Testing 13 moments of five fermion modes

The c are fermion operators, and n = c†c. Does any state have these means?
  (a) ⟨n₂⟩ = 0.62, ⟨n₃⟩ = 1, ⟨n₄⟩ = 0.6, ⟨n₁n₂⟩ = 0.12, ⟨n₂n₃⟩ = 0.1, ⟨n₃n₅⟩ = 0.08, ⟨n₄n₅⟩ = 0.24, ⟨c†₃c₄⟩ = 0.04, ⟨n₃c†₂c₅⟩ = −0.46, ⟨n₅c†₃c₄⟩ = 0.3, ⟨c†₁c†₃c₅c₂⟩ = 0.04, ⟨c†₁c†₄c₅c₂⟩ = 0.3, ⟨c†₂c†₄c₅c₃⟩ = 0.3
  (b) ⟨n₂⟩ = 0.72, ⟨n₃⟩ = 0.4, ⟨n₄⟩ = 0.2, ⟨n₁n₂⟩ = 0.36, ⟨n₂n₃⟩ = 0.16, ⟨n₃n₅⟩ = 0.04, ⟨n₄n₅⟩ = 0, ⟨c†₃c₄⟩ = 0.08, ⟨n₃c†₂c₅⟩ = −0.08, ⟨n₅c†₃c₄⟩ = 0, ⟨c†₁c†₃c₅c₂⟩ = −0.08, ⟨c†₁c†₄c₅c₂⟩ = 0, ⟨c†₂c†₄c₅c₃⟩ = 0.04
  (c) ⟨n₂⟩ = 0.64, ⟨n₃⟩ = 0.5, ⟨n₄⟩ = 0.2, ⟨n₁n₂⟩ = 0.48, ⟨n₂n₃⟩ = 0.16, ⟨n₃n₅⟩ = 0.22, ⟨n₄n₅⟩ = 0.12, ⟨c†₃c₄⟩ = 0.08, ⟨n₃c†₂c₅⟩ = 0.16, ⟨n₅c†₃c₄⟩ = 0.06, ⟨c†₁c†₃c₅c₂⟩ = 0, ⟨c†₁c†₄c₅c₂⟩ = 0, ⟨c†₂c†₄c₅c₃⟩ = 0.16
  (d) ⟨n₂⟩ = 0.76, ⟨n₃⟩ = 0.76, ⟨n₄⟩ = 0.28, ⟨n₁n₂⟩ = 0.56, ⟨n₂n₃⟩ = 0.42, ⟨n₃n₅⟩ = 0.24, ⟨n₄n₅⟩ = 0.08, ⟨c†₃c₄⟩ = 0.2, ⟨n₃c†₂c₅⟩ = −0.12, ⟨n₅c†₃c₄⟩ = 0.08, ⟨c†₁c†₃c₅c₂⟩ = −0.28, ⟨c†₁c†₄c₅c₂⟩ = 0.16, ⟨c†₂c†₄c₅c₃⟩ = 0.04

(a) For A = x₁·c†₁c₂ + x₂·c†₂c₃ + x₃·c†₅c₃ + x₄·c†₅c₄ with real x, every state has ⟨A†A⟩ = xᵀMx ≥ 0 (the G condition). Here Mᵢⱼ is the real part of ⟨Oᵢ†Oⱼ⟩, for the operators O in A. The given means are real, so the adjoint of each operator has the same mean:
  M₁₁ = ⟨n₂⟩ − ⟨n₁n₂⟩; M₁₂ = 0; M₁₃ = ⟨c†₁c†₃c₅c₂⟩; M₁₄ = ⟨c†₁c†₄c₅c₂⟩
  M₂₂ = ⟨n₃⟩ − ⟨n₂n₃⟩; M₂₃ = −⟨n₃c†₂c₅⟩; M₂₄ = ⟨c†₂c†₄c₅c₃⟩
  M₃₃ = ⟨n₃⟩ − ⟨n₃n₅⟩; M₃₄ = ⟨c†₃c₄⟩ − ⟨n₅c†₃c₄⟩
  M₄₄ = ⟨n₄⟩ − ⟨n₄n₅⟩
With the given numbers, M = [[0.5, 0, 0.04, 0.3], [0, 0.9, 0.46, 0.3], [0.04, 0.46, 0.92, −0.26], [0.3, 0.3, −0.26, 0.36]]. No principal 2 × 2 minor is negative. Completing squares,
  50xᵀMx = (1/25)(25x₁ + 2x₃ + 15x₄)² + (1/45)(45x₂ + 23x₃ + 15x₄)² + (4/225)(−82x₃ + 15x₄)² − (6409/75)x₃².

The squared forms are independent, so a negative coefficient makes xᵀMx negative for some x, and no state has these means. For example, A = c†₁c₂ + c†₂c₃ − c†₅c₃ − c†₅c₄ demands ⟨n₂⟩ + 2⟨n₃⟩ + ⟨n₄⟩ + 2⟨c†₃c₄⟩ − ⟨n₁n₂⟩ − ⟨n₂n₃⟩ − ⟨n₃n₅⟩ − ⟨n₄n₅⟩ + 2⟨n₃c†₂c₅⟩ − 2⟨n₅c†₃c₄⟩ − 2⟨c†₁c†₃c₅c₂⟩ − 2⟨c†₁c†₄c₅c₂⟩ − 2⟨c†₂c†₄c₅c₃⟩ ≥ 0, but 0.62 + 2 + 0.6 + 2·0.04 − 0.12 − 0.1 − 0.08 − 0.24 + 2·(−0.46) − 2·0.3 − 2·0.04 − 2·0.3 − 2·0.3 = −0.04.

(b) With the given numbers, M = [[0.36, 0, −0.08, 0], [0, 0.24, 0.08, 0.04], [−0.08, 0.08, 0.36, 0.08], [0, 0.04, 0.08, 0.2]]. Completing squares,
  25xᵀMx = (1/9)(9x₁ − 2x₃)² + (1/5)(x₂ + 2x₃ + 5x₄)² + (1/145)(29x₂ + 8x₃)² + (1909/261)x₃².

No square has a negative coefficient, which proves nothing by itself. But the means are those of 3|11000⟩ − |10100⟩ + |10001⟩ − 2|01100⟩ − |01010⟩ + 2|01001⟩ + 2|00110⟩ − |00101⟩ (created in the order of the modes), of squared norm 25.

(c) With the given numbers, M = [[0.16, 0, 0, 0], [0, 0.34, −0.16, 0.16], [0, −0.16, 0.28, 0.02], [0, 0.16, 0.02, 0.08]]. Completing squares,
  50xᵀMx = 8x₁² + (1/4)(8x₂ + x₃ + 4x₄)² + (x₂ − 10x₃)² − (345/4)x₃².

No state has these means: A = c†₂c₃ + c†₅c₃ − 2c†₅c₄ demands 2⟨n₃⟩ + 4⟨n₄⟩ − 4⟨c†₃c₄⟩ − ⟨n₂n₃⟩ − ⟨n₃n₅⟩ − 4⟨n₄n₅⟩ − 2⟨n₃c†₂c₅⟩ + 4⟨n₅c†₃c₄⟩ − 4⟨c†₂c†₄c₅c₃⟩ ≥ 0, but 2·0.5 + 4·0.2 − 4·0.08 − 0.16 − 0.22 − 4·0.12 − 2·0.16 + 4·0.06 − 4·0.16 = −0.1.

(d) With the given numbers, M = [[0.2, 0, −0.28, 0.16], [0, 0.34, 0.12, 0.04], [−0.28, 0.12, 0.52, 0.12], [0.16, 0.04, 0.12, 0.2]]. Completing squares,
  50xᵀMx = (2/5)(5x₁ − 7x₃ + 4x₄)² + (2/45)(5x₂ + 43x₃ + 9x₄)² + (1/1287)(143x₂ − 32x₃)² − (10950/143)x₃².

No state has these means: A = c†₁c₂ + c†₅c₃ − c†₅c₄ demands ⟨n₂⟩ + ⟨n₃⟩ + ⟨n₄⟩ − 2⟨c†₃c₄⟩ − ⟨n₁n₂⟩ − ⟨n₃n₅⟩ − ⟨n₄n₅⟩ + 2⟨n₅c†₃c₄⟩ + 2⟨c†₁c†₃c₅c₂⟩ − 2⟨c†₁c†₄c₅c₂⟩ ≥ 0, but 0.76 + 0.76 + 0.28 − 2·0.2 − 0.56 − 0.24 − 0.08 + 2·0.08 + 2·(−0.28) − 2·0.16 = −0.2.